The hyperfine ground state of an organic radical with 16 nuclei

A spin 1/2, S₁, has H = Σ A S₁·I (model values, MHz) with 1 × ¹⁴N (I = 1, A = 8), 9 × ¹H (I = 1/2, A = 4) and 6 × ¹H (I = 1/2, A = 3). Bound the lowest energy E₀.

Bounds are rounded outwards (lower ones down, upper ones up), term by term in the sums for δ. Errors come from the printed bounds.

E₀ is at least the sum of the minima of H's parts, and for spins a ≤ b a dot product lies between −a(b+1) and ab. Nucleus by nucleus, E₀ ≥ −8×(1/2)×(1 + 1) − 9×4×(1/2)×(1/2 + 1) − 6×3×(1/2)×(1/2 + 1) = −48.5.

Call the groups' total spins S₂ to S₄. A star of bonds has no sign problem, so by Perron–Frobenius the ground state has each at its largest size, K = 1 for S₂, 9×1/2 = 9/2 for S₃ and 6×1/2 = 3 for S₄. Lieb–Mattis gives its total spin, S = |1 + 9/2 + 3 − 1/2| = 8. The collinear state gives E₀ ≤ −(1/2)×(8×1 + 4×9/2 + 3×3) = −17.5, and group by group E₀ ≥ −8×(1/2)×(1 + 1) − 4×(1/2)×(9/2 + 1) − 3×(1/2)×(3 + 1) = −25.

Slice the couplings into nested layers, each with one coupling to a sum of spins S(…):
  4 S₁·S₂ ≥ −4×(1/2)×(1 + 1) = −4
  S₁·S(2,3) ≥ −1×(1/2)×(11/2 + 1) = −3.25
  3 S₁·S(2,3,4) ≥ −3×(1/2)×(17/2 + 1) = −14.25
So E₀ ≥ −21.5.

For spin 1/2 and A > 0 the ground state has every group up and the central spin down, mixed with single flip-flops. Its energy is −ΣAK/2 − δ, where the secular equation reads δ = Σ A²K/(2ΣAK + 2δ − A). Here 2ΣAK = 70 and A²K = 8²×1 = 64, 4²×9/2 = 72, 3²×3 = 27. The right side falls with δ, so upper and lower bounds alternate, starting from half the largest A:
  δ ≤ 4 gives δ ≥ 64/70 + 72/74 + 27/75 ≥ 0.914 + 0.972 + 0.36 = 2.246
  δ ≥ 2.246 gives δ ≤ 64/66.492 + 72/70.492 + 27/71.492 ≤ 0.963 + 1.022 + 0.378 = 2.363
  δ ≤ 2.363 gives δ ≥ 64/66.726 + 72/70.726 + 27/71.726 ≥ 0.9591 + 1.018 + 0.3764 = 2.3535
  δ ≥ 2.3535 gives δ ≤ 64/66.707 + 72/70.707 + 27/71.707 ≤ 0.9595 + 1.0183 + 0.3766 = 2.3544
So E₀ ≥ −(70/4 + 2.3544) = −19.8544, and E₀ ≤ −19.8535.

From above, couple spins of sizes a and b to c (a ⊗ b → c), step by step. In a coupled state Sᵢ acts as gᵢS(X) (projection theorem), with g = 1 at first. Joining X to Y adds the energy G times the product S(X)·S(Y), where G = Σ A gᵢgⱼ over the bonds between them:
  Align S(2,3,4) to 17/2: g = 2/17 for spin 1, 6/17 for spin 3 and 9/17 for spin 9/2.
  S₁ with S(2,3,4), 1/2 ⊗ 17/2 → 8: product (72 − 0.75 − 80.75)/2 = −4.75, G = 8×(2/17) + 4×(9/17) + 3×(6/17) = 70/17, energy −665/34.
So E₀ ≤ −665/34, with S = 8.

Diagonalizing 4 states certifies −19.85420 ≤ E₀ ≤ −19.85419 MHz. Measured from the upper end, and relative to the 2.35419 that it gains below the collinear state, the errors are 1217% for nuclei, 219% for groups, 70% for layers, <0.01% for δ's lower bound on E₀ and 13% for the coupled state. At total Sᶻ = 8, ⟨Sᶻ⟩ ≈ −0.436 for S₁, 0.973 for S₂, 4.473 for S₃ and 2.990 for S₄.